Critical couplings of the finite-range well 3 − r², from Birman–Schwinger traces

In the continuum in three dimensions, H = −∇² − g v(r) (ħ = 1, mass ½), with v(r) = 3 − r² for r < 1 and v = 0 beyond. Bound states with ℓ = 0 appear at couplings g₁ < g₂ < …. Bound the first two from the sums Tₙ = Σⱼ gⱼ⁻ⁿ, then repeat for ℓ = 1 and for ℓ = 2.

Bounds are rounded outwards (lower ones down, upper ones up). Percentages come from the printed numbers.

At zero energy the radial function is f, with f″ + 2f′/r = −g v f and f(0) = 1. It joins 1/r at r = 1 when the Jost function D(g) = f(1) + f′(1) vanishes. In f = Σ(−g)ⁿfₙ, with f₀ = 1, the step from v fₙ to fₙ₊₁ turns r^p into r^(p+2)/((p + 2)(p + 3)). With D = Σ(−g)ⁿdₙ, so that dₙ₊₁ = ∫₀¹ r v fₙ dr:

v f₀ = 3 − r²
f₁ = r²/2 − r⁴/20
d₁ = 3/2 − 1/4 = 5/4 = 1.25
v f₁ = 3r²/2 − 13r⁴/20 + r⁶/20
f₂ = 3r⁴/40 − 13r⁶/840 + r⁸/1440
d₂ = 3/8 − 13/120 + 1/160 = 131/480 ≈ 0.2729167
v f₂ = 9r⁴/40 − 17r⁶/140 + 59r⁸/3360 − r¹⁰/1440
f₃ = 3r⁶/560 − 17r⁸/10080 + 59r¹⁰/369600 − r¹²/224640
d₃ = 3/80 − 17/1120 + 59/33600 − 1/17280 = 14527/604800 ≈ 0.02401951
d₄ = 244451/215255040

Decimals are shown rounded, and later steps use unrounded values. D is the determinant Π(1 − g/gⱼ) of a positive kernel, so T₁ = d₁, T₂ = d₁T₁ − 2d₂, and so on by Newton's identities:

T₂ = 25/16 − 131/240 = 61/60 ≈ 1.016667
T₃ = 61/48 − 131/384 + 14527/201600 = 6311/6300 ≈ 1.001746
T₄ = 6311/5040 − 7991/28800 + 14527/483840 − 244451/53813760 = 18922667/18918900 ≈ 1.000199

Positivity means Tₙ^(−1/n) < g₁ < Tₙ₋₁/Tₙ. By Bonferroni's inequalities, the first zero of D cut off at order n is a lower bound for odd n and an upper one for even n. A validated node count gives 0.9999999 < g₁ < 1.0000001, and brackets give each printed bound's relative error, from the middle of that interval.

n | Tₙ^(−1/n) | Tₙ₋₁/Tₙ | zero at order n
1 | 0.80 (20%) | none | 0.80 (20%)
2 | 0.9917 (0.83%) | 1.23 (23%) | 1.033 (3.3%)
3 | 0.99941 (0.059%) | 1.015 (1.5%) | 0.9985 (0.15%)
4 | 0.999950 (0.0050%) | 1.0016 (0.16%) | 1.000043 (0.0043%)

Four traces also define a 2×2 Ritz problem, (T₁ − gT₂)(T₃ − gT₄) = (T₂ − gT₃)², or g² − 17.33269g + 16.34303 = 0. Its roots G₁ ≈ 1.000675 and G₂ ≈ 16.332 give g₁ ≤ 1.00068, 2.4 times closer than T₃/T₄, and g₂ ≤ 16.34. Taking G₂⁻⁴ ≈ 0.0000141 out of T₄ gives g₁ ≥ 0.999953, barely above 0.999950. Taking G₁⁻² ≈ 0.99865 out of T₂ gives g₂ ≥ 7.45, which is 12% below the node count's g₂ ≈ 8.4574.

For ℓ = 1, the divisor is (p + 2)(p + 5) and D = f(1) + f′(1)/3:
v f₀ = 3 − r²
f₁ = 3r²/10 − r⁴/28
d₁ = 1/2 − 1/12 = 5/12 ≈ 0.4166667
v f₁ = 9r²/10 − 57r⁴/140 + r⁶/28
f₂ = 9r⁴/280 − 19r⁶/2520 + r⁸/2464
d₂ = 3/40 − 19/840 + 1/672 = 181/3360 ≈ 0.05386905
v f₂ = 27r⁴/280 − 23r⁶/420 + 971r⁸/110880 − r¹⁰/2464
f₃ = r⁶/560 − 23r⁸/36960 + 971r¹⁰/14414400 − r¹²/443520
d₃ = 3/560 − 23/10080 + 971/3326400 − 1/88704 = 22327/6652800 ≈ 0.003356031
d₄ = 47519/387459072
T₂ = 25/144 − 181/1680 = 83/1260 ≈ 0.06587302
T₃ = 83/3024 − 181/8064 + 22327/2217600 = 3133/207900 ≈ 0.01506975
T₄ = 3133/498960 − 15023/4233600 + 22327/15966720 − 47519/96864768 = 68833/18918900 ≈ 0.003638319
Then g² − 41.62951g + 154.3221 = 0, so 4.0718 ≤ g₁ ≤ 4.114 and, from T₂, 12.1 ≤ g₂ ≤ 37.6.

For ℓ = 2, the divisor is (p + 2)(p + 7) and D = f(1) + f′(1)/5:
v f₀ = 3 − r²
f₁ = 3r²/14 − r⁴/36
d₁ = 3/10 − 1/20 = 1/4 = 0.25
v f₁ = 9r²/14 − 25r⁴/84 + r⁶/36
f₂ = r⁴/56 − 25r⁶/5544 + r⁸/3744
d₂ = 9/280 − 5/504 + 1/1440 = 11/480 ≈ 0.02291667
v f₂ = 3r⁴/56 − 29r⁶/924 + 1531r⁸/288288 − r¹⁰/3744
f₃ = r⁶/1232 − 29r⁸/96096 + 1531r¹⁰/43243200 − r¹²/763776
d₃ = 1/560 − 29/36960 + 1531/14414400 − 1/224640 = 667/604800 ≈ 0.001102844
d₄ = 317623/9686476800
T₂ = 1/16 − 11/240 = 1/60 ≈ 0.01666667
T₃ = 1/240 − 11/1920 + 667/201600 = 11/6300 ≈ 0.001746032
T₄ = 11/25200 − 11/28800 + 667/2419200 − 317623/2421619200 = 3767/18918900 ≈ 0.0001991131
Then g² − (29340/383)g + 225225/383 = 0, so 8.418 ≤ g₁ ≤ 8.66 and, from T₂, 17.3 ≤ g₂ ≤ 68.0.

In these two cases node counts give g₁ ≈ 4.0771 and 8.4574, and g₂ ≈ 15.243 and 23.317, so g₂/g₁ goes from 8.46 to 3.74 and 2.76. Bargmann's 1/T₁ now falls short of g₁ by 41% and 53%, and T₂^(−1/2) by 4.4% and 8.4%. These intervals don't order the second ℓ = 0 level and the first ℓ = 2 level, which the node count puts at g ≈ 8.4574 and 8.4574.